Building the Kantorovich potential of five electrons on 9 sites of a square lattice

A finite lattice model has five electrons, at most one per site. The sites are A (1,0), B (2,0), C (0,1), D (1,1), E (2,1), F (3,1), G (1,2), H (2,2), J (4,2):

    A B
  C D E F
    G H   J

The screened pair energy 200 exp(−r/3)/r is rounded to w = 143, 88, 51, 42, 28, 25, 22, 17, 12 at squared distances r² = 1, 2, 4, 5, 8, 9, 10, 13, 17. The mean occupations are ρ = A 0.6, B 0.7, C 0.3, D 0.4, E 0.6, F 0.8, G 0.3, H 0.5, J 0.8. A plan is a mixture of configurations (lists of occupied sites) with these means, and V is the least mean repulsion of any plan. No quantum state with these occupations has less.

The pair energies are
    B  C   D   E   F   G   H  J
A 143 88 143  88  42  51  42 17
B     42  88 143  88  42  51 28
C        143  51  25  88  42 12
D            143  51 143  88 22
E                143  88 143 42
F                     42  88 88
G                        143 25
H                            51

Given any potential u on the sites, call a configuration's repulsion minus its sum of u its net energy. If c is the lowest of the 126 net energies, averaging gives V ≥ c + Σ u_i ρ_i. Start from u = 0. The lowest configuration is ACFGJ, so V ≥ c = 88 + 42 + 51 + 17 + 25 + 88 + 12 + 42 + 88 + 25 = 478.

If every lowest configuration has at most k electrons in a set S, but ρ(S) > k, raising u on S by δ gains δ(ρ(S) − k), until a fuller configuration ties. Each step scans many sets for an S with a large gain. It lists the configurations that are lowest, then one that ties with them soonest and its present net energy. A site written twice counts double, and is raised by 2δ.
1. S = ABDEF has ρ = 3.1 but gets 2 from ACFGJ. ABFGJ has 3 there, at 566, so δ = 88. Now u = (88, 88, 0, 88, 88, 88, 0, 0, 0), c = 302, V ≥ 574.8.
2. S = DEGH has ρ = 1.8 but gets 1 from ABFGJ, ACFGJ. BDFGJ has 2 there, at 617 − 88 − 88 − 88 = 353, so δ = 51. Now u = (88, 88, 0, 139, 139, 88, 51, 51, 0), c = 251, V ≥ 615.6.
3. S = BEH has ρ = 1.8 but gets at most 1 from ABFGJ, ACFGJ, BDFGJ. BDFHJ has 2 there, at 643 − 88 − 139 − 88 − 51 = 277, so δ = 26. Now u = (88, 114, 0, 139, 165, 88, 51, 77, 0), c = 225, V ≥ 636.4.
4. S = ABCDEFGH has ρ = 4.2 but gets 4 from ABFGJ, BDFGJ, BDFHJ. ABCFH has 5 there, at 651 − 88 − 114 − 88 − 77 = 284, so δ = 59. Now u = (147, 173, 59, 198, 224, 147, 110, 136, 0), c = −11, V ≥ 648.2.
5. S = ABDE has ρ = 2.3 but gets 2 from ABCFH, ABFGJ, BDFGJ, BDFHJ. ABEGJ has 3 there, at 667 − 147 − 173 − 224 − 110 = 13, so δ = 24. Now u = (171, 197, 59, 222, 248, 147, 110, 136, 0), c = −59, V ≥ 655.4.
6. S = BEF has ρ = 2.1 but gets 2 from ABCFH, ABEGJ, ABFGJ, BDFGJ, BDFHJ. BCEFG has 3 there, at 752 − 197 − 59 − 248 − 147 − 110 = −9, so δ = 50. Now u = (171, 247, 59, 222, 298, 197, 110, 136, 0), c = −159, V ≥ 660.4.
7. S = ACDEHJ has ρ = 3.2 but gets at most 3 from ABCFH, ABEGJ, ABFGJ, BCEFG, BDFGJ, BDFHJ. BCEHJ has 4 there, at 605 − 247 − 59 − 298 − 136 = −135, so δ = 24. Now u = (195, 247, 83, 246, 322, 197, 110, 160, 24), c = −231, V ≥ 665.2.
8. S = EF has ρ = 1.4 but gets 1 from ABCFH, ABEGJ, BCEHJ, BDFHJ. ACEFJ has 2 there, at 596 − 195 − 83 − 322 − 197 − 24 = −225, so δ = 6. Now u = (195, 247, 83, 246, 328, 203, 110, 160, 24), c = −237, V ≥ 667.6.
9. S = BEF has ρ = 2.1 but gets 2 from ABCFH, ABEGJ, ACEFJ, BCEHJ, BDFHJ. BCEFJ has 3 there, at 662 − 247 − 83 − 328 − 203 − 24 = −223, so δ = 14. Now u = (195, 261, 83, 246, 342, 217, 110, 160, 24), c = −265, V ≥ 669.
10. S = ADEH has ρ = 2.1 but gets at most 2 from ABCFH, ABEGJ, ACEFJ, BCEFJ, BCEHJ, BDFHJ. ABDFH has 3 there, at 824 − 195 − 261 − 246 − 217 − 160 = −255, so δ = 10. Now u = (205, 261, 83, 256, 352, 217, 110, 170, 24), c = −285, V ≥ 670.
11. S = BEF has ρ = 2.1 but gets 2 from ABCFH, ABDFH, ABEGJ, ACEFJ, BCEHJ, BDFHJ. ABEFG has 3 there, at 870 − 205 − 261 − 352 − 217 − 110 = −275, so δ = 10. Now u = (205, 271, 83, 256, 362, 227, 110, 170, 24), c = −305, V ≥ 671.
12. S = AEFGHHJ has ρ = 4.1 but gets at most 4 from ABCFH, ABDFH, ABEFG, ABEGJ, ACEFJ, BCEFJ, BCEHJ, BDFHJ. AEFGJ has 5 there, at 626 − 205 − 362 − 227 − 110 − 24 = −302, so δ = 3. Now u = (208, 271, 83, 256, 365, 230, 113, 176, 27), c = −317, V ≥ 671.3.

The lowest configurations can now be mixed into ρ, and such a plan attains the bound:
probability | configuration | repulsion | sum of u
0.3 | BDFHJ | 88 + 88 + 51 + 28 + 51 + 88 + 22 + 88 + 88 + 51 = 643 | 960
0.2 | ACEFJ | 88 + 88 + 42 + 17 + 51 + 25 + 12 + 143 + 42 + 88 = 596 | 913
0.1 | ABDFH | 143 + 143 + 42 + 42 + 88 + 88 + 51 + 51 + 88 + 88 = 824 | 1141
0.1 | ABEFG | 143 + 88 + 42 + 51 + 143 + 88 + 42 + 143 + 88 + 42 = 870 | 1187
0.1 | ABEGJ | 143 + 88 + 51 + 17 + 143 + 42 + 28 + 88 + 42 + 25 = 667 | 984
0.1 | AEFGJ | 88 + 42 + 51 + 17 + 143 + 88 + 42 + 42 + 88 + 25 = 626 | 943
0.1 | BCEHJ | 42 + 143 + 51 + 28 + 51 + 42 + 12 + 143 + 42 + 51 = 605 | 922
Hence V = 0.3·643 + 0.2·596 + 0.1·824 + 0.1·870 + 0.1·667 + 0.1·626 + 0.1·605 = 671.3, which is 144.72 below the mean field, Σ_{i<j} w_ij ρ_i ρ_j = 816.02. Relative to that 144.72, the gap was 134% initially, 24% after step 3, 7.5% after step 6, 1.6% after step 9 and 0.21% after step 11.